Testing a bound from the variance for a cosh-type well in three-dimensional hyperbolic space

(a) A particle in three-dimensional hyperbolic space of curvature −1 has H = −∇² + V with V = 2 cosh²r (ħ²/2m = 1), where r is the distance from a fixed point. E₀ is its lowest energy. The ground state has no node, so work among radial states. Here ∇²ψ = ψ″ + 2ψ′ coth r, with weight sinh²r. Put y = sech²r ∈ (0, 1], so that y′ = −2y tanh r, tanh²r = 1 − y and V = 2/y. The state ψ = (1 − 2y)φ with φ = sech⁴r has mean energy η and variance σ². Let C = η − σ²/8, which is Temple's formula with the gap above φ in the Pöschl–Teller problem whose lowest state is φ. Prove or refute the claim E₀ ≥ C.
(b) A particle in three-dimensional hyperbolic space of curvature −1 has H = −∇² + V with V = 4 cosh²r (ħ²/2m = 1), where r is the distance from a fixed point. Put y = sech²r ∈ (0, 1], so that y′ = −2y tanh r, tanh²r = 1 − y and V = 4/y. Let C = η − σ. The rest is as in (a).

Bounds are rounded outwards (lower ones down, upper ones up), energy variances are rounded up, and in the proof C is rounded towards E₀. Percentages come from the rounded numbers as printed.

(a) For ψ = (1 − 2y)φ with φ = sech⁴r, (H − 18)ψ = (2/y − 30 + 104y − 84y²)φ. Averaging over the normalized φ², ⟨yⁿ⁺¹⟩/⟨yⁿ⟩ = 2(n + 3)/(2n + 9), so ⟨1/y²⟩ = 35/8, ⟨1/y⟩ = 7/4, ⟨y⟩ = 2/3, ⟨y²⟩ = 16/33, ⟨y³⟩ = 160/429 and ⟨y⁴⟩ = 128/429. Then
  ‖ψ‖² = ⟨1 − 4y + 4y²⟩ = 1 − 8/3 + 64/33 = 3/11
  (ψ, (H − 18)ψ) = ⟨2/y − 34 + 164y − 292y² + 168y³⟩ = 7/2 − 34 + 328/3 − 4672/33 + 8960/143 = −73/858
  ‖(H − 18)ψ‖² = ⟨4/y² − 120/y + 1316 − 6576y + 15856y² − 17472y³ + 7056y⁴⟩ = 35/2 − 210 + 1316 − 4384 + 253696/33 − 71680/11 + 301056/143 = 13883/858
so η = 18 + (−73/858)/(3/11) = 4139/234 and σ² = (13883/858)/(3/11) − (73/234)² < 59.3. Exactly, σ² = 3243293/54756, so C = 4139/234 − (3243293/54756)/8 > 10.28. Temple's inequality would need a proof that the rest of the spectrum in this sector lies above 4139/234 + 8 = 6011/234.

The state ψ = (sech r)^a has ⟨yⁿ⁺¹⟩/⟨yⁿ⟩ = 2(a + n − 1)/(2a + 2n + 1), and kinetic energy 3a²/(2a + 1). So ⟨H⟩ = 3a²/(2a + 1) + (2a − 1)/(a − 2), which has a minimum near a = 3.43, and a = 4 gives E₀ ≤ 16/3 + 7/2 = 53/6 < 8.84. That is less than C, so the claim is false.

A valid lower bound. For real W(r), integrating ‖ψ′ + Wψ‖² by parts gives H = A†A + U, with A = d/dr + W and U = V + div W − W², where div W = W′ + 2W coth r. As A†A ≥ 0, E₀ ≥ inf U, and a number lies under U if the difference can be written with no negative term. With W = (a + by + ky²) tanh r, U = 2/y + 2a − a² + (a² − 2ab + a)y + (2ab − 2ak − b² + 3b − 2k)y² + (2ak + b² − 2bk + 5k)y³ + (2bk − k²)y⁴ + k²y⁵, and inf U is largest near a = 4.40, b = −4.56 and k = 2.40. For W = (35/8 − 37y/8 + 21y²/8) tanh r,
  div W = 35/4 + 35y/8 − 153y²/8 + 105y³/8 and W² = 1225/64 − 3815y/64 + 5429y²/64 − 4393y³/64 + 1995y⁴/64 − 441y⁵/64
  U = 2/y − 665/64 + 4095y/64 − 6653y²/64 + 5233y³/64 − 1995y⁴/64 + 441y⁵/64
  y(U − 321/40) = 2 − 5893y/320 + 4095y²/64 − 6653y³/64 + 5233y⁴/64 − 1995y⁵/64 + 441y⁶/64 = (y − 1/3)²[(y − 2/3)²[(441/64)(y − 53/42)² + 2575/256] + 16(y − 553/768)² + 2737/61440] + (147/2560)(y − 7/9)² ≥ 0
so E₀ ≥ 321/40 > 8.02.

So 8.02 ≤ E₀ ≤ 8.84, a gap of 13% of the zero-point energy (6.26). Numerically (uncertified) E₀ ≈ 8.263. On the same scale the lower bound misses it by 3.9%, and the upper by 9.2%. C ≈ 10.284 lies above the numerical E₀ by 32% of that scale. The next level in this sector is near 17.4, against η ≈ 17.7.

(b) For ψ = (1 − 2y)φ with φ = sech⁴r, (H − 21)ψ = (4/y − 37 + 110y − 84y²)φ. Averaging over the normalized φ², ⟨yⁿ⁺¹⟩/⟨yⁿ⟩ = 2(n + 3)/(2n + 9), so ⟨1/y²⟩ = 35/8, ⟨1/y⟩ = 7/4, ⟨y⟩ = 2/3, ⟨y²⟩ = 16/33, ⟨y³⟩ = 160/429 and ⟨y⁴⟩ = 128/429. Then
  ‖ψ‖² = ⟨1 − 4y + 4y²⟩ = 1 − 8/3 + 64/33 = 3/11
  (ψ, (H − 21)ψ) = ⟨4/y − 45 + 184y − 304y² + 168y³⟩ = 7 − 45 + 368/3 − 4864/33 + 8960/143 = −10/143
  ‖(H − 21)ψ‖² = ⟨16/y² − 296/y + 2249 − 8812y + 18316y² − 18480y³ + 7056y⁴⟩ = 70 − 518 + 2249 − 17624/3 + 293056/33 − 89600/13 + 301056/143 = 2831/143
so η = 21 + (−10/143)/(3/11) = 809/39 and σ² = (2831/143)/(3/11) − (10/39)² < 72.6. Exactly, σ² = 110309/1521, so C = 809/39 − √(110309/1521) > 12.227. Some point of the spectrum lies within σ of η, but it need not be the lowest.

Take ψ = (1 − y/2)φ with φ = (sech r)^(9/2), so that ψ′/φ = (13y/4 − 9/2) tanh r. Averaging over the normalized φ², ⟨yⁿ⁺¹⟩/⟨yⁿ⟩ = (2n + 7)/(2(n + 5)), so ⟨1/y⟩ = 8/5, ⟨y⟩ = 7/10, ⟨y²⟩ = 21/40 and ⟨y³⟩ = 33/80. Then
  norm = ⟨1 − y + y²/4⟩ = 1 − 7/10 + 21/160 = 69/160
  kinetic = ⟨81/4 − 99y/2 + 637y²/16 − 169y³/16⟩ = 81/4 − 693/20 + 13377/640 − 5577/1280 = 549/256
  potential = ⟨4/y − 4 + y⟩ = 32/5 − 4 + 7/10 = 31/10
and E₀ ≤ (549/256 + 31/10)/(69/160) = 6713/552 < 12.162. That is less than C, so the claim is false.

A valid lower bound. With W = (a + by + ky²) tanh r, U = 4/y + 2a − a² + (a² − 2ab + a)y + (2ab − 2ak − b² + 3b − 2k)y² + (2ak + b² − 2bk + 5k)y³ + (2bk − k²)y⁴ + k²y⁵, and inf U is largest near a = 5.63, b = −5.43 and k = 2.59. For W = (45/8 − 11y/2 + 11y²/4) tanh r,
  div W = 45/4 + 45y/8 − 22y² + 55y³/4 and W² = 2025/64 − 5985y/64 + 1969y²/16 − 1463y³/16 + 605y⁴/16 − 121y⁵/16
  U = 4/y − 1305/64 + 6345y/64 − 2321y²/16 + 1683y³/16 − 605y⁴/16 + 121y⁵/16
  y(U − 95/8) = 4 − 2065y/64 + 6345y²/64 − 2321y³/16 + 1683y⁴/16 − 605y⁵/16 + 121y⁶/16 = (y − 3/4)²[(121/16)(y² − 7y/4 + 1/2)² + (3905/128)(y − 146/355)² + 204/4615] + (5929/53248)(y − 2/7)² ≥ 0
so E₀ ≥ 95/8 = 11.875.

So 11.875 ≤ E₀ ≤ 12.162, a gap of 3.6% of the zero-point energy (8.07). Numerically (uncertified) E₀ ≈ 12.0668. On the same scale the lower bound misses it by 2.4%, and the upper by 1.2%. C ≈ 12.2275 lies above the numerical E₀ by 2.0% of that scale. The next level in this sector is near 23.8, against η ≈ 20.7.